Two qubits with ZZ coupling, and one mode with transverse coupling

With Pauli matrices X, Y, Z and an untruncated oscillator a, in units of a's quantum,
H = 0.25(Z₁ + Z₂) − 0.5Z₁Z₂ + a†a + (X₁ + X₂)(a + a†).
Bound the ground energy E from below, by sums of squares and by constraints on the ground state's moments.

Bounds are rounded outwards (lower ones down, upper ones up). Gaps and percentages come from the printed numbers, unless stated otherwise.

H is real and commutes with Z₁Z₂(−1)^(a†a) and the relabelling (2 → 1, 1 → 2). A Ritz state with up to 20 quanta gives E ≤ −4.03624, which is S ≈ 3.04 below the uncoupled level at −1.000. Dropping the square A†A with A = X₁ + X₂ + a leaves −2 + 0.25(Z₁ + Z₂) − 2X₁X₂ − 0.5Z₁Z₂, so E ≥ −4.5616, a gap of 0.17 S.

Any other squares A†A may be dropped too, if what remains acts on the qubits alone. Letting A combine a, a† and qubit operators of the same symmetry gives −4.1508, closing 78% of that gap. Further terms in A, the best pair first, with the runners-up in brackets:
Z₁Z₂a and Z₁Z₂a†: −4.0706, 93% closed (in their place, the pair with Y₁Y₂a would reach about −4.0710 and that with X₁X₂a −4.1433).
X₁X₂a and X₁X₂a†: −4.0667, 94% closed (in their place, the pair with Y₁Y₂a would reach about −4.0667 and that with (Z₁a + Z₂a) −4.0670).

Pruned and rounded, such a certificate is H = R + Σ Qᵢⱼvᵢ†vⱼ, with Q positive semidefinite and given by its lower triangle:
v = (X₁ + X₂, i(Y₁Z₂ + Z₁Y₂), X₁X₂a, X₁X₂a†, Z₁Z₂a, Z₁Z₂a†),
Q = [0.506; 0.07, 0.506; 0.483, 0.017, 0.485; 0.017, 0.017, 0, 0.015; 0.017, 0.483, −0.014, 0, 0.485; 0.017, 0.017, 0, 0.014, 0, 0.015].
Expanding reproduces H's terms with oscillators, here up to adjoints and relabelling:
X₁a: 0.483 + 0.017 + 0.483 + 0.017 = 1
a†a: 0.485 + 0.015 + 0.485 + 0.015 = 1
iY₁Z₂a: −0.017 + 0.017 − 0.017 + 0.017 = 0
Y₁Y₂a†a: 2·0.014 − 2·0.014 = 0
What remains is R = −2.054 + 0.25(Z₁ + Z₂) − 2.024X₁X₂ − 0.252Y₁Y₂ − 0.22Z₁Z₂, whose lowest eigenvalue gives E ≥ −4.116. This short version closes 85% of the first gap.

Allowing every A that is linear in the oscillator is the same as minimizing ⟨H⟩ over moments of degree 2 with all ⟨A†A⟩ ≥ 0, and gives −4.0667. An eigenstate also has ⟨[H, O]⟩ = 0, which that optimum violates. Of the most violated cases, these four gain most, with shares from unrounded bounds:
[H, X₁a] = −1 − X₁X₂ − X₁a + 0.5iY₁a − iY₁Z₂a has the mean 0.099. Imposed alone, it closes 36% of what is left.
[H, X₁Z₂a] = −Z₂ − iX₁Y₂ − iY₁a − X₁Z₂a + 0.5iY₁Z₂a − 2i(X₁Y₂a² + X₁Y₂a†a) has the mean −0.13. Imposed alone, it closes 33% of what is left.
[H, iY₁a] = −Z₁ − iY₁X₂ + 0.5X₁a − iY₁a − X₁Z₂a − 2(Z₁a² + Z₁a†a) has the mean 0.13. Imposed alone, it closes under 1% of what is left.
[H, X₁X₂a²] = −2(X₁a + X₂a) − 2X₁X₂a² + 0.5i(X₁Y₂a² + Y₁X₂a²) has the mean 0.045. Imposed alone, it closes under 1% of what is left.
A ground state has ⟨O†[H, O]⟩ ≥ 0 as well, since O cannot lower its energy. One case limits the fourth moment:
O = a²: ⟨2(X₁a†²a + X₂a†²a) + 2a†²a²⟩ ≤ 0.

In the table O runs over the products whose commutator fits the degree, and ⟨Oᵢ†[H, Oⱼ]⟩ is a positive matrix.
constraints | moments | lower bound | gap/S | time
degree 2: squares | 19 | −4.0667 | 0.010 | 10 ms
and [H, O] | 19 | −4.0401 | 0.0013 | 10 ms
and O†[H, O] | 19 | −4.0399 | 0.0012 | 30 ms
degree 4: squares alone | 44 | −4.0667 | 0.010 | 40 ms
and O†[H, O] for O = a² | 44 | −4.0413 | 0.0017 | 20 ms
and [H, O] | 44 | −4.0374 | 3.8e-4 | 30 ms
and O†[H, O] | 44 | −4.03636* | 3.9e-5 | 90 ms
*Proved, but the solver was too inaccurate to tell whether these constraints give more.
Squares of degree 4 alone gain nothing, as their quartic terms cannot cancel. The solver's residuals are bounded with the ground state's ‖aᵏψ‖ ≤ 2ᵏ, which follows from taking those powers for O. Maximizing ⟨H⟩ under the last row's constraints gives E ≤ −4.03581 with no trial state.

With ⟨H⟩ held below the Ritz bound, the sixth row encloses these moments of the equal mixture of ground states:
moment | first row's optimum (uncertified) | proved
⟨Z₁⟩ | −0.080 | [−0.081, −0.077]
⟨Z₁Z₂⟩ | 0.130 | [0.072, 0.081]
⟨X₁a⟩ | −1.964 | [−1.98, −1.96]
⟨a²⟩ | 3.929 | [3.92, 3.96]
⟨a†a⟩ | 3.896 | [3.89, 3.96]